Low levels of a charge with two screening lengths, bounded by tangent power laws

In the continuum in three dimensions, H = −½∇² + V(r) in atomic units, with V(r) = −(30e^(−r) + 10e^(−10r))/r. A level (n,ℓ) has n radial nodes and angular momentum ℓ. Bound (0,0), (0,1), (1,0), (0,2), (0,3), (1,2), (2,1), (1,3) and (3,0), with errors relative to each level's binding energy.

Bounds are rounded outwards (lower ones down, upper ones up). Errors and gaps come from the printed numbers.

Here V′ = 30(1 + r)e^(−r)/r² + 10(1 + 10r)e^(−10r)/r² is positive, and V″ = −30(2 + 2r + r²)e^(−r)/r³ − 20(1 + 10r + 50r²)e^(−10r)/r³. If V is a convex function of h(r), each tangent c + a h lies below V and bounds every level from below, by min–max. Concavity gives upper bounds. Any contact radius t is valid. The tables round the best t, and give the tangent's a and c, the level in the potential a h, and the bound that results. Errors are measured from the middle of the node count's intervals, in the last table.

For h = −1/r, rV″ + 2V′ = −30e^(−r) − 1000e^(−10r) is negative, so V is concave in h. Then a = 30(1 + t)e^(−t) + 10(1 + 10t)e^(−10t) and c = 30e^(−t) + 100e^(−10t). The Coulomb levels give E ≤ c − 0.5a²/N², with N = n + ℓ + 1. This is best where t³V′ = 30t(1 + t)e^(−t) + 10t(1 + 10t)e^(−10t) equals N².
level | N | t | a | c | level of a h | upper | error
(0,0) | 1 | 0.025 | 39.7258 | 107.14 | −789.07 | −681.9 | 0.70%
(0,1) | 2 | 0.108 | 36.901 | 60.89 | −170.21 | −109.3 | 4.1%
(1,0) | 2 | 0.108 | 36.901 | 60.89 | −170.21 | −109.3 | 8.3%
(0,2) | 3 | 0.29 | 31.1037 | 27.950 | −53.747 | −25.7 | 7.5%
(0,3) | 4 | 0.6 | 26.5165 | 16.712 | −21.973 | −5.26 | 13%
(1,2) | 4 | 0.6 | 26.5165 | 16.712 | −21.973 | −5.26 | 32%
(2,1) | 4 | 0.6 | 26.5165 | 16.712 | −21.973 | −5.26 | 43%
(3,0) | 4 | 0.6 | 26.516 | 16.71 | −21.97 | −5.2 | 49%
No tangent was found that puts (1,3) appreciably below the threshold.

From below, V ≥ −40/r gives E ≥ −800/N²: −800 for (0,0), −200 for (0,1), −200 for (1,0), −88.9 for (0,2), −50.0 for (0,3), −50.0 for (1,2), −50.0 for (2,1), −32.0 for (1,3) and −50.0 for (3,0).

A validated node count gives the true levels. They are shown with the gap between the best bounds above (or the threshold, for want of an upper one), the uncertified mean radius, and the local power 1 + rV″/V′ there:
level | E between | envelope gap | ⟨r⟩ | power
(0,0) | −686.69 and −686.68 | 17% | 0.0379 | −1.03
(0,1) | −113.93 and −113.92 | 80% | 0.137 | −1.15
(1,0) | −119.24 and −119.23 | 76% | 0.162 | −1.17
(0,2) | −27.79 and −27.78 | 227% | 0.336 | −1.21
(0,3) | −6.062 and −6.061 | 738% | 0.689 | −1.30
(1,2) | −7.709 and −7.708 | 580% | 0.765 | −1.34
(2,1) | −9.274 and −9.273 | 482% | 0.790 | −1.36
(1,3) | −0.4260 and −0.4259 | 7510% | 1.65 | −2.03
(3,0) | −10.193 and −10.192 | 440% | 0.796 | −1.36

Of the eight steps between these levels in order of energy, the envelopes prove (0,0) < (1,0) and (0,1) < (0,2). Concavity in −1/r itself (Baumgartner–Grosse–Martin) puts (1,0) below (0,1), (1,2) below (0,3), (2,1) below (1,2) and (3,0) below (2,1), in fact by 5.3, 1.6, 1.6 and 0.92.